A screened interlayer exciton

For layers 1 apart with screening length r₀ = 3, the attraction is modelled as v = ∫₀^∞ e^(−t) dt/√(r² + 1 + 9t²). In excitonic units the relative motion in the continuum plane has H = −½∇² + V, with V = −v. Enclose E, the lowest level with angular momentum m = 3.

Bounds are rounded outwards (lower ones down, upper ones up), and coefficients so as to lower each tangent and raise the parabola. Gaps and percentages come from the printed numbers.

On radial functions, with measure r dr, H = −½(d²/dr² + (1/r)d/dr) + 4.5/r² + V. Near 0, v ≈ 0.4943, and far out v ≈ 1/r − 9.5/r³. Since V ≥ −1/r, the Coulomb level with no nodes, n = 7/2, gives E ≥ −1²/(2·3.5²) = −2/49. V is convex in 1/r, so it lies above its tangent at r = 13, −0.00527 − 0.8891/r. Hence E ≥ −0.00527 − 0.8891²/(2·3.5²) ≥ −0.03754. V is concave in r², so it lies below the parabola −0.0844 + 0.00009426r² that touches at r = 17. Its frequency is ω = √0.00018852, so E ≤ −0.0844 + 4ω ≤ −0.0294.

The positive function ψ = r³ (r + 1.5)^(0.285) exp(−0.269r) has
  Hψ/ψ = V − 0.0361805 + 0.2765/r + 0.741665/(r + 1.5) + 0.1018875/(r + 1.5)².
Interval arithmetic shows that this exceeds −0.0371 everywhere, so by Barta's theorem E does too.
Some values, each from the unrounded v:
r | r·v | V | tangent | parabola | Hψ/ψ
0.5 | 0.233 | −0.466 | −1.78 | −0.0844 | 0.447
2 | 0.616 | −0.308 | −0.450 | −0.0840 | 0.0145
4 | 0.794 | −0.199 | −0.228 | −0.0829 | −0.0274
8 | 0.912 | −0.114 | −0.116 | −0.0784 | −0.0364
10 | 0.936 | −0.0936 | −0.0942 | −0.0750 | −0.0369
20 | 0.979 | −0.0490 | −0.0497 | −0.0467 | −0.0366
40 | 0.994 | −0.0249 | −0.0275 | 0.0664 | −0.0362
80 | 0.999 | −0.0125 | −0.0164 | 0.519 | −0.0361

Temple's E ≥ ⟨H⟩ − variance/(ρ − ⟨H⟩) needs a floor ρ under all but one level of m = 3. The tangent at r = 21, with n = 9/2, gives −0.0016 − 0.9477²/(2·4.5²) ≥ −0.02378. That is used as ρ. The trial φ = r³ (1 + 0.31r)exp(−0.31r) has Hφ = r³ (0.3844 − 0.0148955r)exp(−0.31r) + Vφ, so ⟨H⟩ ≈ 0.0320333333 − 0.0686647757 = −0.0366314424, the first term being kinetic, with variance 1.92e-6. Subtracting 1.92e-6/0.0129 gives E ≥ −0.03679.

Lehmann's and Ritz's bounds from r³ (1 + αr)exp(−αr), with a geometric sequence of α chosen afresh in each row. The moments (uncertified) are Ritz's, and the variance is that of the mixture with the highest Temple bound. Gaps are relative to the binding at the best upper bound.
functions | first α | ratio | ⟨r⟩ | ⟨v⟩ | variance | lower | upper | gap/binding | seconds, given the α
1 | 0.31 | – | 15.5 | 0.0687 | 1.9e-6 | −0.03679 | −0.03663 | 0.0044 | 0.004
2 | 0.28 | 1.5 | 16.0 | 0.0676 | 3.8e-7 | −0.036672 | −0.036653 | 5.2e-4 | 0.005
3 | 0.2 | 1.5 | 15.8 | 0.0681 | 3.3e-8 | −0.0366669 | −0.0366649 | 5.5e-5 | 0.006
5 | 0.2 | 1.3 | 15.8 | 0.0681 | 2.6e-9 | −0.03666540 | −0.03666523 | 4.6e-6 | 0.006
8 | 0.2 | 1.2 | 15.8 | 0.0681 | 1.2e-11 | −0.03666528707 | −0.03666528611 | 2.6e-8 | 0.01

So −0.03666528707 ≤ E ≤ −0.03666528611. Half of the variance comes from r < 5.8 with one function, and from r < 1.2 with 8. Relative to the binding energy, the earlier lower bounds fall short of the best upper one by 11% (Coulomb), 2.4% (tangent) and 1.2% (Barta).

Varying r₀:
r₀ | tangent | parabola | lower | upper
1.05 | −0.04004 | −0.0308 | −0.039642 | −0.039641
2.1 | −0.03879 | −0.0301 | −0.038107 | −0.038106
3 | −0.03754 | −0.0294 | −0.036666 | −0.036665
4.2 | −0.03582 | −0.0284 | −0.034813 | −0.034812
8.4 | −0.03071 | −0.0251 | −0.029604 | −0.029603